How much frustration a ferromagnet on a bond-depleted body-centred cubic lattice survives, J = (−1, −0.25, J₃, −0.5)

Spins 1/2 sit on an infinite body-centred cubic lattice with 1/8 of its bonds removed. Its 3D cell has four sites (A1, A2, B1, B2), and A2(1,0,0) is A2 shifted by (1,0,0) cells. Each cell's 14 bonds form four symmetry classes:
class 1, J₁ = −1: A1–A2, A1–A2(1,0,0), A1–A2(0,−1,0), A1–A2(1,−1,0) (making sheets)
class 2, J₂ = −0.25: B1–B2, B1–B2(0,−1,0) (making chains)
class 3, J₃ > 0: A1–B1(1,0,0), A1–B2(0,−1,−1), A2–B1(1,0,−1), A2–B2(−1,0,0) (making chains)
class 4, J₄ = −0.5: A1–B1, A1–B2(1,−1,−1), A2–B1(0,0,−1), A2–B2 (making chains)
H = Σ J Sᵢ·Sⱼ counts each bond once, with ħ = 1. Bound J₃*, the largest J₃ at which the fully polarized state is a ground state.

Bounds are rounded outwards (lower ones down, upper ones up). Gaps come from the printed bounds.

Let p₁, p₂, p₃, p₄ average the singlet projector Π = 1/4 − S·S by class. A cell's energy exceeds the polarized state's by 4p₁ + 0.5 p₂ − 4J₃p₃ + 2p₄. Three spins obey aΠ₁₂ + bΠ₂₃ ≥ Π₁₃/(1/a + 1/b) for a, b > 0, like conductances in series. The path A1–A2(1,0,0)–A1(1,0,0)–B1(1,0,0) spans a class-3 bond. Sharing each ferromagnetic coupling among that path's symmetry copies gives 1/2 to each of its two class-1 bonds and 1/2 to its one class-4 bond. So J₃* ≥ 1/(2 × 2 + 2) = 1/6.

To test magnons of long wavelength, tilt the spins by small angles proportional to u = 0, −3, 1, −4 on A1, A2, B1, B2, growing by 6, 0 and 3 per cell along the axes. A bond's Π is then proportional to (Δu)², and by class Σ(Δu)² is 4 × 3² = 36, 2 × 5² = 50, 4 × 7² = 196 and 4 × 1² = 4. So J₃* ≤ (36 + 0.25 × 50 + 0.5 × 4)/196 = 101/392 < 0.258.

A search for compact bound states of two, three or four magnons found none that beats one magnon.

Spread the coefficients of 4p₁ + 0.5 p₂ − 4J₃p₃ + 2p₄ over a cluster to make an operator W, perhaps with added terms whose weights cancel over equivalent places. If W ≥ 0, then summing its symmetry copies shows that no state lies below the polarized one, so J₃* ≥ J₃. Here are four of 46 clusters tried with tuned weights, each the best trade-off of bound and simplicity in its size range:
I, a square with two of its 18 neighbours: A1, A2, B2, B1, A1(−1,0,0), A2(1,0,0)
II, a square with four of its 18 neighbours: A1, A2, B2, B1, A1(−1,0,0), A2(1,0,0), B1(1,0,−1), B2(0,−1,−1)
III, a square with seven of its 19 neighbours: A1, A2, B2, A2(1,0,0), B1, B1(1,0,−1), B2(1,−1,−1), A1(1,0,0), B1(1,0,0), A1(−1,0,0), B2(0,−1,−1)
IV, A1 with six of its eight neighbours and six further sites: A1, B1, B2(1,−1,−1), A1(1,0,0), A1(−1,0,0), A2, A2(1,0,0), A2(0,−1,0), A2(1,−1,0), B2, B2(0,−1,0), B1(1,0,−1), B1(1,−1,−1)
The table has the best J₃ at which a search by Newton's method certified each, to 0.001, with the number of free weights in brackets.
cluster | sites | equal weights | tuned weights | added pair terms | added four-site terms | gap relative to 0.258 | seconds
I | 6 | 0.229 | 0.232 (1) | none free | none free | 10% | 0.2
II | 8 | 0.200 | 0.242 (3) | 0.247 (4) | 0.251 (10) | 2.7% | 0.7
III | 11 | 0.216 | 0.252 (5) | 0.255 (12) | not run | 1.2% | 2
IV | 13 | 0.175 | 0.256 (3) | 0.257 (6) | not run | 0.39% | 2

At J₃ = 0.25, number the sites of III from 1 to 11 and share out these weights evenly:
Π, class 1, total 4: 2.78 over 1–2, 1–4; 1.22 over 2–10, 4–8
Π, class 2, total 0.5: 0.5 over 3–5, 6–7
Π, class 3, total −1: −0.02 over 1–9, 1–11; −0.5 over 2–6, 3–4; −0.48 over 5–10, 7–8
Π, class 4, total 2: 0.97 over 1–5, 1–7; 0.96 over 2–3, 4–6; 0.07 over 8–9, 10–11
Interval Cholesky factorization proves W ≥ 0.0022 outside the polarized multiplet, where it vanishes, so J₃* ≥ 0.25. The table's 0.252 comes from a separate certificate at that J₃, with the weights tuned to seven decimals.

The best lower bound is the table's entry for IV with added pair terms, whose certificate isn't printed. So 0.257 ≤ J₃* ≤ 0.258. The two sides are only 0.001 apart.